A bulk donor with spin–orbit coupling along one axis, in a Zeeman field

In effective atomic units, H = ½p² + σ_yp_z − ½σ_z − 1/r, with Pauli matrices σ. Enclose E, the lowest level with L_z = m = 0 and even parity under z → −z combined with σ_z, in the 3D continuum.

Bounds, including intermediate ones, are rounded outwards (lower ones down, upper ones up), and each ε up to which W ≥ 0 is proved is rounded down. Gaps and percentages come from the printed numbers.

Without the attraction, H₀ has the lowest band ½p² − √(p_z² + 0.5²). At its minimum the spin makes an angle with the field whose cosine is 0.5, and the energy is E₀ = −1²/2 − 0.5²/2 = −0.625.

Absorbing the coupling into a matrix gauge field costs at most 1/2, so the diamagnetic inequality gives E ≥ −0.5 − 0.5 − 0.5 = −1.5. Giving 0.25p² to the attraction puts its lowest level in this sector, n = 1, at −0.5/0.5. Then the band of H₀ − 0.25p² starts at −1²/1 − 0.5·0.5²/2 = −1.0625. Together, E ≥ −2.0625. From above, the trial function e^(−λr) with nℓ, spin = 1s, ↑ has ⟨H⟩ = 0.5λ² − λ − 0.5, and λ = 1 gives E ≤ −1.

To prove E ≥ ε, show that H − ε has no negative eigenvalue. For a share t of the kinetic energy, write H − ε = [t(p² + λ²)/2 − 1/r] + W. The bracket is diagonal in the Sturmians, which are Coulomb functions with the common exponent λ and ⟨1/r⟩ = 1. Its entries are tλn − 1, with n = radial nodes + ℓ + 1, so only the first few are negative. If W ≥ 0, then W ≥ WP(PWP)⁻¹PW for any projector P (Aronszajn), and with P on a few Sturmians that leaves a finite matrix. For one function φ, with w = ⟨s, Wφ⟩ on each Sturmian s, the determinant changes sign, so that one negative eigenvalue is lifted, if ⟨φ, Wφ⟩ + Σw²/(tλn − 1) < 0. Sturmians left out of a table have w = 0.

Take t = 0.4, λ = 1.8 and ε = −1.56. Then the band of H₀ − 0.2p² starts at −1²/1.2 − 0.6·0.5²/2 = −109/120. That is at least ε + tλ²/2 = −0.912, so W ≥ 0. For the single Sturmian φ with nℓ, spin = 1s, ↑,
  Wφ = [1.08/r − 0.06 + σ_yp_z − ½σ_z]φ.
The table has each operator's element between s and φ at λ = 1. By scaling, w is their sum with the weights −0.06/1.8 ≈ −0.033333, 1 and −0.5/1.8 ≈ −0.27778, plus 1.08 for s = φ.
s (nℓ, spin) | overlap | σ_yp_z | σ_z | w | tλn − 1 | w²/(tλn − 1)
1s, ↑ | 1 | 0 | 1 | 0.7689 | −0.28 | −2.111
2s, ↑ | −√2/2 | 0 | −√2/2 | 0.2200 | 0.44 | 0.1100
2p, ↓ | 0 | −√2/2 | 0 | −0.7071 | 0.44 | 1.136
The last column and ⟨φ, Wφ⟩ = 0.7689 add up to −0.096 < 0. That lifts the bracket's only negative entry, so E ≥ −1.56.

A mixture φ = Σ c·s does better, at t = 0.43, λ = 1.3 and ε = −1.333. Then the band of H₀ − 0.215p² starts at −1²/1.14 − 0.57·0.5²/2 ≥ −0.94845. That covers ε + tλ²/2 = −0.96965. With ⟨X⟩ for ⟨s, Xφ⟩ at λ = 1.3,
  w = ⟨s, Wφ⟩ = 0.741·n·c + 0.488⟨1⟩ + ⟨σ_yp_z⟩ − 0.5⟨σ_z⟩.
s (nℓ, spin) | c | ⟨1⟩ | ⟨σ_yp_z⟩ | ⟨σ_z⟩ | w | tλn − 1 | w²/(tλn − 1)
1s, ↑ | 5 | 3.846 | −0.7071 | 3.846 | 2.952 | −0.441 | −19.76
2s, ↑ | 0 | −2.720 | 0 | −2.720 | 0.03264 | 0.118 | 0.0090
2p, ↓ | 1 | 1.5385 | −3.5355 | −1.5385 | −0.5335 | 0.118 | 2.412
3s, ↑ | 0 | 0 | 0.4082 | 0 | 0.4082 | 0.677 | 0.2461
3p, ↓ | 0 | −0.7692 | 0 | 0.7692 | −0.7600 | 0.677 | 0.8532
3d, ↑ | 0 | 0 | 1.155 | 0 | 1.155 | 0.677 | 1.970
Here Σ cw = 14.23 and the last column sums to −14.27. Their total is negative, so E ≥ −1.333.

Now P takes all Sturmians with n ≤ N. The upper bound is Rayleigh–Ritz's in the same shells, with its own λ, and both are checked in interval arithmetic.
N | functions | λ | t | lower | upper | gap/binding | seconds, given λ
1 | 1 | 1.7 | 0.42 | −1.55 | −1.00 | 0.88 | 0.009
2 | 3 | 1.5 | 0.37 | −1.304 | −1.191 | 0.18 | 0.009
3 | 6 | 1.5 | 0.36 | −1.267 | −1.236 | 0.050 | 0.009
5 | 15 | 1.5 | 0.35 | −1.25037 | −1.24939 | 0.0016 | 0.009
7 | 28 | 1.5 | 0.35 | −1.249938 | −1.249910 | 4.5e-5 | 0.01
10 | 55 | 1.5 | 0.35 | −1.249926108 | −1.249926018 | 1.4e-7 | 0.01
The binding energy obeys 0.624926018 ≤ E₀ − E ≤ 0.624926108, and relative gaps use its lower end. The earlier lower bounds fall short of the best upper one by 40% (diamagnetic inequality), 130% (shared kinetic energy), 50% (one-function projection) and 13% (mixture).

Perturbation theory from −1/2 adds −0.5 at first order, and −0.5 (ℓ = 1) at second order. Its total, −1.500, is below the best lower bound by 40% of the binding energy.

Keeping only the lowest angular momenta, at N = 7 and the same λ, with t searched afresh:
max ℓ | its weight in ψ at N = 10 (uncertified) | lower | upper
0 | 0.7834 | −1.56 | −0.99
1 | 0.1441 | −1.302 | −1.193
2 | 0.0631 | −1.264 | −1.238
3 | 0.0070 | −1.2515 | −1.2476
4 | 0.0021 | −1.25031 | −1.24952

At N = 7 and λ = 1.5, a small t leaves more Sturmians with tλn < 1, and a large t makes W ≥ 0 fail sooner:
t | 1/(tλ) | W ≥ 0 is proved up to ε = | lower
0.03 | 22.2 | −0.6705 | none found
0.09 | 7.41 | −0.7645 | −1.2532
0.2 | 3.33 | −0.9500 | −1.249993
0.35 | 1.90 | −1.2443 | −1.249938
0.67 | 0.995 | −2.3102 | −2.32

The best Ritz function's moments (uncertified), with the first trial's in brackets, are ⟨1/r⟩ ≈ 1.16 (1.00), ⟨r⟩ ≈ 1.27 (1.50), ⟨σ_yp_z⟩ ≈ −0.647 (0) and ⟨σ_z⟩ ≈ 0.697 (1.00).

Other levels, bounded the same way:
sector | level | lower | upper | level − E ≥ | ≤
m = 0, odd parity | 1 | −1.02386 | −1.02385 | 0.22606 | 0.22608
m = 1, even parity | 1 | −0.76662 | −0.76661 | 0.48330 | 0.48332
m = 1, odd parity | 1 | −0.75175 | −0.75174 | 0.49817 | 0.49819

The sector's lowest level of H + gσ_z is concave in g, and its slope is the mean ⟨σ_z⟩. So the chords between lower bounds at ±g and E ≤ −1.249926018 enclose that mean.
g | lower at g | lower at −g | mean ≥ | ≤
0.1 | −1.183255715 | −1.322345564 | 0.666 | 0.725
0.01 | −1.242980687 | −1.256928876 | 0.6945 | 0.7003
0.002 | −1.248532398 | −1.251322112 | 0.6968 | 0.6981